Sharing out the kinetic energy in He₂H⁴⁺ as a bent triatomic

Nuclei 1–3, of charges 2, 1, 2, are fixed in the xy plane with R₁₂ = 2, R₂₃ = 3 and an angle of 45° at 2, which the x axis bisects. An electron in ℝ³, at distances r₁, r₂, r₃ from them, has H = −½Δ − 2/r₁ − 1/r₂ − 2/r₃ in atomic units. How well do fragments of fewer than 3 nuclei bound its ground energy E from below?

Bounds are rounded outwards (lower ones down, upper ones up). Gaps, and the percentages of them closed, come from the printed bounds.

The point group is Cs, and no two sites are equivalent. The distances are
site | to 1 | to 2 | to 3
1 | 0 | 2 | 2.12
2 | 2 | 0 | 3
3 | 2.12 | 3 | 0

If H is an average of Hamiltonians with charges on fewer sites, E is at least the average of their ground energies, since H's ground state is a trial state for each of these fragments. Single atoms do best with charge 5 each and the weights 2/5, 1/5 and 2/5, which gives E ≥ −12.5. For more sites, a search with linear programs picks weights, and charges in steps of 0.5. Pairs are certified in spheroidal coordinates.

With nearest-neighbour pairs:
−½Δ − 1/r₁ − 3/r₂ (sites 2 apart) ≥ −5.003, weight 1/3
−½Δ − 2.5/r₁ − 3/r₃ (sites 2.12 apart) ≥ −5.690, weight 2/3
The charges add up: (1/3)(1) + (2/3)(2.5) = 2 on {1}; (1/3)(3) = 1 on {2}; (2/3)(3) = 2 on {3}. So E ≥ −(1/3)(5.003) − (2/3)(5.690) ≥ −5.461.

With all pairs:
−½Δ − 2.5/r₁ − 2.5/r₂ (sites 2 apart) ≥ −4.528, weight 1/5
−½Δ − 2.5/r₁ − 2.5/r₃ (sites 2.12 apart) ≥ −4.425, weight 3/5
−½Δ − 2.5/r₂ − 2.5/r₃ (sites 3 apart) ≥ −3.983, weight 1/5
The charges add up: (1/5)(2.5) + (3/5)(2.5) = 2 on {1}; (1/5)(2.5) + (1/5)(2.5) = 1 on {2}; (3/5)(2.5) + (1/5)(2.5) = 2 on {3}. So E ≥ −(1/5)(4.528) − (3/5)(4.425) − (1/5)(3.983) ≥ −4.358.

All 3 nuclei together, with 12 Sturmian shells each, give −3.558 ≤ E ≤ −3.529 in 2.0 s. Gaps are measured from −3.529.
fragments | site sets tried | lower | gap/(−E) | previous gap closed | added time
atoms | 3 | −12.5 | 254% | – | –
nearest-neighbour pairs | 2 | −5.461 | 55% | 78% | 0.2 s
all pairs | 3 | −4.358 | 23% | 57% | 60 ms

By weight, the chosen pairs are 2.27 apart, against 2.37 over all 3 pairs. Searching again without one pair takes −4.358 to −8.334 for {1,3}, −5.461 for {2,3} and −5.311 for {1,2}. The pair bound lets each fragment choose its own state, with these uncertified moments:
state | ⟨−½Δ⟩ | ⟨1/r⟩ at 1 | ⟨1/r⟩ at 2 | ⟨1/r⟩ at 3
{1,2}, charges 2.5, 2.5 | 2.76 | 1.46 | 1.46 | –
{1,3}, charges 2.5, 2.5 | 2.79 | 1.44 | – | 1.44
{2,3}, charges 2.5, 2.5 | 3.01 | – | 1.40 | 1.40
all 3 | 1.8 | 1.54 | 0.474 | 0.874
On average they pay 2.83 of kinetic energy for 7.19 of attraction, where the real state pays 1.8 for 5.3.

The nuclei repel by at least 3.549, so the −5.461 from nearest-neighbour pairs, unlike the atoms' bound, puts this geometry above −2, the energy of He⁺ and 2 distant bare nuclei.